Low levels of a sum of two powers, bounded by tangent power laws

In the continuum in three dimensions, H = −∇² + V(r) (ħ = 1, mass ½), with V(r) = r² + 4√r. A level (n,ℓ) has n radial nodes and angular momentum ℓ. Bound (0,0), (0,1), (1,0), (1,1), (0,3), (2,0), (1,2), (0,4) and (3,0), with errors relative to each level's kinetic energy.

Bounds are rounded outwards (lower ones down, upper ones up). Errors and gaps come from the printed numbers.

Here V′ = 2/√r + 2r is positive, and V″ = 2 − 1/r^(3/2). If V is a convex function of h(r), each tangent c + a h lies below V and bounds every level from below, by min–max. Concavity gives upper bounds. Any contact radius t is valid. The tables round the best t, and give the tangent's a and c, the level in the potential a h, and the bound that results. Errors are measured from the middle of the node count's intervals, in the last table.

For h = −1/r, rV″ + 2V′ = 3/√r + 6r is positive, so V is convex in h. Then a = 2t^(3/2) + 2t³ and c = 6√t + 3t². The Coulomb levels give E ≥ c − 0.25a²/N², with N = n + ℓ + 1. This is best where t³V′ = 2t^(5/2) + 2t⁴ equals 2N².
level | N | t | a | c | level of a h | lower | error
(0,0) | 1 | 0.8 | 2.4551 | 7.2866 | −1.5069 | 5.77 | 59%
(0,1) | 2 | 1.23 | 6.450 | 11.193 | −2.600 | 8.59 | 35%
(1,0) | 2 | 1.23 | 6.450 | 11.193 | −2.600 | 8.59 | 80%
(1,1) | 3 | 1.56 | 11.49 | 14.795 | −3.667 | 11.12 | 62%
(0,3) | 4 | 1.84 | 17.45 | 18.296 | −4.758 | 13.53 | 20%
(2,0) | 3 | 1.56 | 11.49 | 14.795 | −3.667 | 11.12 | 87%
(1,2) | 4 | 1.84 | 17.45 | 18.296 | −4.758 | 13.53 | 51%
(0,4) | 5 | 2.1 | 24.608 | 21.925 | −6.056 | 15.86 | 17%
(3,0) | 4 | 1.84 | 17.45 | 18.296 | −4.758 | 13.53 | 90%

For h = r², rV″ − V′ = −3/√r is negative, so V is concave in h. Then a = 1/t^(3/2) + 1 and c = 3√t. The oscillator gives E ≤ c + M√a, with M = 4n + 2ℓ + 3. This is best where t³V′ = 2t^(5/2) + 2t⁴ equals 0.5M².
level | M | t | a | c | level of a h | upper | error
(0,0) | 3 | 1.04 | 1.943 | 3.059 | 4.182 | 7.25 | 13%
(0,1) | 5 | 1.41 | 1.597 | 3.562 | 6.319 | 9.89 | 6.2%
(1,0) | 7 | 1.71 | 1.4472 | 3.923 | 8.421 | 12.35 | 11%
(1,1) | 9 | 1.96 | 1.3644 | 4.200 | 10.513 | 14.72 | 7.2%
(0,3) | 9 | 1.96 | 1.3644 | 4.200 | 10.513 | 14.72 | 2.4%
(2,0) | 11 | 2.2 | 1.3065 | 4.450 | 12.573 | 17.03 | 8.4%
(1,2) | 11 | 2.2 | 1.3065 | 4.450 | 12.573 | 17.03 | 5.2%
(0,4) | 11 | 2.2 | 1.3065 | 4.450 | 12.573 | 17.03 | 1.8%
(3,0) | 15 | 2.6 | 1.23853 | 4.8374 | 16.6934 | 21.54 | 7.0%

For h = √r, rV″ + V′/2 = 3r is positive, so V is convex in h. Then a = 4 + 4t^(3/2) and c = −3t². By scaling, E ≥ c + ε a^(4/5), where ε is a node-count bound for −∇² + √r.
level | ε | t | a | c | level of a h | lower | error
(0,0) | 1.8333 | 0.95 | 7.704 | −2.708 | 9.389 | 6.68 | 14%
(0,1) | 2.3004 | 1.34 | 10.205 | −5.387 | 14.752 | 9.36 | 11%
(1,0) | 2.5506 | 1.55 | 11.719 | −7.208 | 18.271 | 11.06 | 21%
(1,1) | 2.8543 | 1.82 | 13.821 | −9.937 | 23.331 | 13.39 | 18%
(0,3) | 2.9544 | 1.91 | 14.559 | −10.944 | 25.175 | 14.23 | 6.9%
(2,0) | 3.0511 | 2 | 15.314 | −12.000 | 27.072 | 15.07 | 23%
(1,2) | 3.1203 | 2.1 | 16.173 | −13.230 | 28.922 | 15.69 | 16%
(0,4) | 3.2123 | 2.1 | 16.1728 | −13.230 | 29.774 | 16.54 | 6.0%
(3,0) | 3.4521 | 2.4 | 18.8723 | −17.280 | 36.203 | 18.92 | 25%

A validated node count gives the true levels. They are shown with the gap between the best bounds above, the uncertified kinetic energy and mean radius, and the local power 1 + rV″/V′ there:
level | E between | envelope gap | ⟨T⟩ | ⟨r⟩ | power
(0,0) | 6.975 and 6.976 | 28% | 2.06 | 0.960 | 1.23
(0,1) | 9.696 and 9.697 | 17% | 3.14 | 1.34 | 1.41
(1,0) | 11.913 and 11.914 | 31% | 4.15 | 1.56 | 1.49
(1,1) | 14.345 and 14.346 | 26% | 5.20 | 1.82 | 1.57
(0,3) | 14.592 and 14.593 | 9.4% | 5.24 | 1.91 | 1.59
(2,0) | 16.510 and 16.511 | 32% | 6.22 | 2.00 | 1.61
(1,2) | 16.704 and 16.705 | 21% | 6.25 | 2.06 | 1.62
(0,4) | 16.919 and 16.920 | 7.8% | 6.28 | 2.14 | 1.64
(3,0) | 20.961 and 20.962 | 32% | 8.27 | 2.36 | 1.68

Of the eight steps between these levels in order of energy, the envelopes prove (0,0) < (0,1), (0,1) < (1,0), (1,0) < (1,1), (0,3) < (2,0) and (0,4) < (3,0). Convexity in −1/r itself (Baumgartner–Grosse–Martin) puts (1,0) above (0,1), (2,0) above (1,1) and (1,2) above (0,3), in fact by 2.2, 2.2 and 2.1. Concavity in r² puts (1,1) below (0,3), (2,0) below (1,2) and (1,2) below (0,4), in fact by 0.25, 0.19 and 0.22.